Ground-state energy of soft matter on a line with the harmonic contact repulsion max(0, 1 − r/1.2)²

Identical classical particles lie on a line at mean density 1, with the pair energy v(r) = max(0, 1 − r/1.2)². They may coincide. Bound e₀, the infimum of the energy per particle e over all periodic configurations, with any cell and any number of particles in it.

Bounds are rounded outwards (lower ones down, upper ones up) after allowing for numerical error, which can move even a round value. Unless stated otherwise, gaps come from the printed bounds.

Poisson summation gives, for any smooth and rapidly falling radial h,
e = [ĥ(0) − h(0)]/2 + ½ Σ n (v − h)(r) + ½ Σ m ĥ(k),
where n is the mean number of partners at distance r, m ≥ 0 is the Bragg intensity at |k| > 0 (1 for each reciprocal vector of a lattice), and transforms use exp(−2πik·x). The first term is Cohn and Kumar's bound if h ≤ v and ĥ ≥ 0. Numerically v̂(0) = 0.8000, and v̂ stays above −10⁻⁵ up to k = 4.

The best trial crystal from a wider scan, and four of its rivals, with each pair on a site costing v(0) = 1. Both v and e use the unrounded r, and e covers all shells, with the tail bounded.
crystal | per site | first three r (n) on other sites | v(r) | e, at most
evenly spaced | 1 | 1 (2), 2 (2), 3 (2) | 0.0278, 0, 0 | 0.027777777778
evenly spaced | 2 | 2 (4), 4 (4), 6 (4) | 0, 0, 0 | 0.501
evenly spaced | 3 | 3 (6), 6 (6), 9 (6) | 0, 0, 0 | 1.001
evenly spaced | 4 | 4 (8), 8 (8), 12 (8) | 0, 0, 0 | 1.51
evenly spaced | 5 | 5 (10), 10 (10), 15 (10) | 0, 0, 0 | 2.01
Here v is convex, so Jensen's inequality for the j-th neighbours, whose mean distance is j, already proves even spacing optimal. What follows shows how well the Fourier method recovers that.

A certificate of degree 3. With x = πr² and y = πk², the transform takes x, x², x³ times e⁻ˣ to 0.5 − y, 0.75 − 3y + y², 1.875 − 11.25y + 7.5y² − y³ times e⁻ʸ. So
h = (0.5008 + 0.09951x + 0.1004x² − 0.03748x³) e⁻ˣ has
ĥ = (0.55558 + 0.02094y − 0.1807y² + 0.03748y³) e⁻ʸ.
Interval arithmetic proves h ≤ v and ĥ ≥ 0. It's nearly tight at r = 1 (v = 0.02778, h = 0.02775) and k = 1 (ĥ = 1.8×10⁻⁶). With ĥ(0) = 0.55558 it gives e₀ ≥ 0.02739.

Higher degrees, verified in the same way, with the best of five widths. Gaps are relative to the upper bound. The shells (uncertified) are the first with a weight over 0.001 in the relaxed optimum, the cheapest n, m ≥ 0 that obey Poisson's formula to that degree. No configuration need have them.
degree | x/πr² | r (n) | k (m) | lower bound | gap | seconds (for that width)
3 | 1 | 1.002 (2.02) | 1.002 (2.02) | 0.027415 | 1.3% | 0.05
7 | 1 | 1 (2), 2 (2) | 1 (2), 2 (2) | 0.0277777356 | 0.00015% | 0.09
15 | 0.8 | 1 (2), 2 (2), 3 (2) | 1 (2), 2 (2) | 0.027777777749 | 1.0×10⁻⁷% | 0.2
So 0.027777777749 ≤ e₀ ≤ 0.027777777778.

The gap, from unrounded values, shell by shell in the best trial state:
shell | n or m | share of gap
r = 1 | 2 | 20.3%
r = 2 | 2 | 20.7%
r = 3 | 2 | 16.5%
k = 1 | 2 | 19.2%
k = 2 | 2 | 21.5%
k = 3 | 2 | 1.6%
Farther shells supply 0.2%.

The last h also proves e₀ ≥ 0.2777777384042ρ − 0.2499999606552 at every density ρ.